How much frustration a ferromagnet on the kagome lattice with fully connected hexagons survives, J = (−1, J₂, −1)

Spins 1/2 sit on the infinite kagome lattice with fully connected hexagons. Its 2D cell has three sites (A1 to A3), and A2(0,−1) is A2 shifted by (0,−1) cells. Each cell's 15 bonds form three symmetry classes:
class 1, J₁ = −1: A1–A2, A1–A2(0,−1), A1–A3, A1–A3(1,−1), A2–A3, A2–A3(1,0) (making a connected net)
class 2, J₂ > 0: A1–A2(−1,0), A1–A2(1,−1), A1–A3(1,0), A1–A3(0,−1), A2–A3(0,1), A2–A3(1,−1) (second neighbours, making separate nets)
class 3, J₃ = −1: A1–A1(1,0), A2–A2(1,−1), A3–A3(0,1) (diameters of the hexagons, making chains)
H = Σ J Sᵢ·Sⱼ counts each bond once, with ħ = 1. Bound J₂*, the largest J₂ at which the fully polarized state is a ground state.

Bounds are rounded outwards (lower ones down, upper ones up), and a tiny safety margin can shift even round values. Gaps and percentages come from the printed bounds.

Let p₁, p₂, p₃ average the singlet projector Π = 1/4 − S·S by class. A cell's energy exceeds the polarized state's by 6p₁ − 6J₂p₂ + 3p₃. Three spins obey aΠ₁₂ + bΠ₂₃ ≥ Π₁₃/(1/a + 1/b) for a, b > 0, like conductances in series. The path A1–A2(0,−1)–A2(−1,0) spans a class-2 bond. Sharing each ferromagnetic coupling among that path's symmetry copies gives 1 to its one class-1 bond and 1/2 to its one class-3 bond. So J₂* ≥ 1/(1 + 2) = 1/3.

To test a magnon, tilt the spins by small angles proportional to u = 0, 0, 1 on A1, A2, A3 in every cell. A bond's Π is then proportional to (Δu)², and by class Σ(Δu)² is 4 × 1² = 4, 4 × 1² = 4 and 0. So J₂* ≤ 4/4 = 1.

Each of these optimized states lies below the polarized one for J₂ over its entry, by interval arithmetic.
state | J₂* ≤
two magnons over 3000 nearby relative positions, with Bloch phases (0°, 0°) per cell | 0.797
three magnons over 9000 nearby relative positions, with Bloch phases (0°, 0°) per cell | 0.755
four magnons over 12000 nearby relative positions, with Bloch phases (0°, 0°) per cell | 0.770

Spread the coefficients of 6p₁ − 6J₂p₂ + 3p₃ over a cluster to make an operator W, perhaps with added terms whose weights cancel over equivalent places. If W ≥ 0, then summing its symmetry copies shows that no state lies below the polarized one, so J₂* ≥ J₂. Here are six of 50 clusters tried with tuned weights, each the best trade-off of bound and simplicity in its size range, except IV, picked as a weaker contrast:
I, a 5-site simplex: A1, A3, A1(−1,0), A2(−1,0), A3(0,−1)
II, a 6-site simplex: A1, A3, A1(−1,0), A2(−1,0), A2(0,−1), A3(0,−1)
III, A1 with its ten neighbours: A1, A1(1,0), A1(−1,0), A2, A3, A2(0,−1), A3(1,−1), A2(−1,0), A3(1,0), A3(0,−1), A2(1,−1)
IV, a 6-site simplex with six of its 24 neighbours: A1, A3, A1(−1,0), A2(−1,0), A2(0,−1), A3(0,−1), A2, A1(0,−1), A3(−1,0), A1(−1,1), A2(−1,−1), A3(1,−1)
V, A1 with its ten neighbours and two further sites: A1, A1(1,0), A1(−1,0), A1(2,0), A1(−2,0), A2, A3, A2(0,−1), A3(1,−1), A2(−1,0), A3(1,0), A3(0,−1), A2(1,−1)
VI, A1 with its ten neighbours and four further sites: A1, A1(1,0), A1(−1,0), A2, A3, A2(0,−1), A3(1,−1), A2(−1,0), A3(1,0), A3(0,−1), A2(1,−1), A3(0,1), A2(−1,1), A2(1,−2), A3(1,−2)
The table has the best J₂ at which a search by Newton's method certified each, to 0.001, with the number of free weights in brackets.
cluster | sites | equal weights | tuned weights | added pair terms | added four-site terms | gap relative to 0.755 | seconds
I | 5 | 0.599 | 0.624 (3) | none free | 0.624 (4) | 17% | 0.2
II | 6 | 0.666 | none free | none free | none free | 12% | 0.1
III | 11 | 0.618 | 0.678 (7) | 0.678 (9) | 0.681 (56) | 9.8% | 20
IV | 12 | 0.333 | 0.666 (2) | none free | not run | 12% | 3
V | 13 | 0.570 | 0.678 (8) | 0.678 (13) | not run | 10% | 13
VI | 15 | 0.572 | 0.679 (10) | 0.680 (21) | not run | 9.9% | 82

At J₂ = 0.67, number the sites of III from 1 to 11 and share out these weights evenly:
Π, class 1, total 6: 2.6 over 1–4, 1–5, 1–6, 1–7; 1.7 over 2–9, 2–11, 3–8, 3–10; 0 over 4–5, 6–7; 1.7 over 4–9, 5–8, 6–10, 7–11
Π, class 2, total −4.02: −1.5 over 1–8, 1–9, 1–10, 1–11; −1.32 over 2–4, 2–7, 3–5, 3–6; −0.7 over 4–7, 5–6; −0.5 over 8–10, 9–11
Π, class 3, total 3: 1.3 over 1–2, 1–3; 1.7 over 4–11, 5–10, 6–8, 7–9
Interval Cholesky factorization proves W ≥ 0.0056 outside the polarized multiplet, where it vanishes, so J₂* ≥ 0.67. The table's 0.678 comes from a separate certificate at that J₂, with the weights tuned to seven decimals.

The best lower bound is the table's entry for III with added four-site terms, whose certificate isn't printed. So 0.681 ≤ J₂* ≤ 0.755. Cluster III closes 82% of the distance from 1/3 to 0.755. The softest single magnon found would put the threshold at 1.000, which the state of three magnons proves too high by at least 0.245.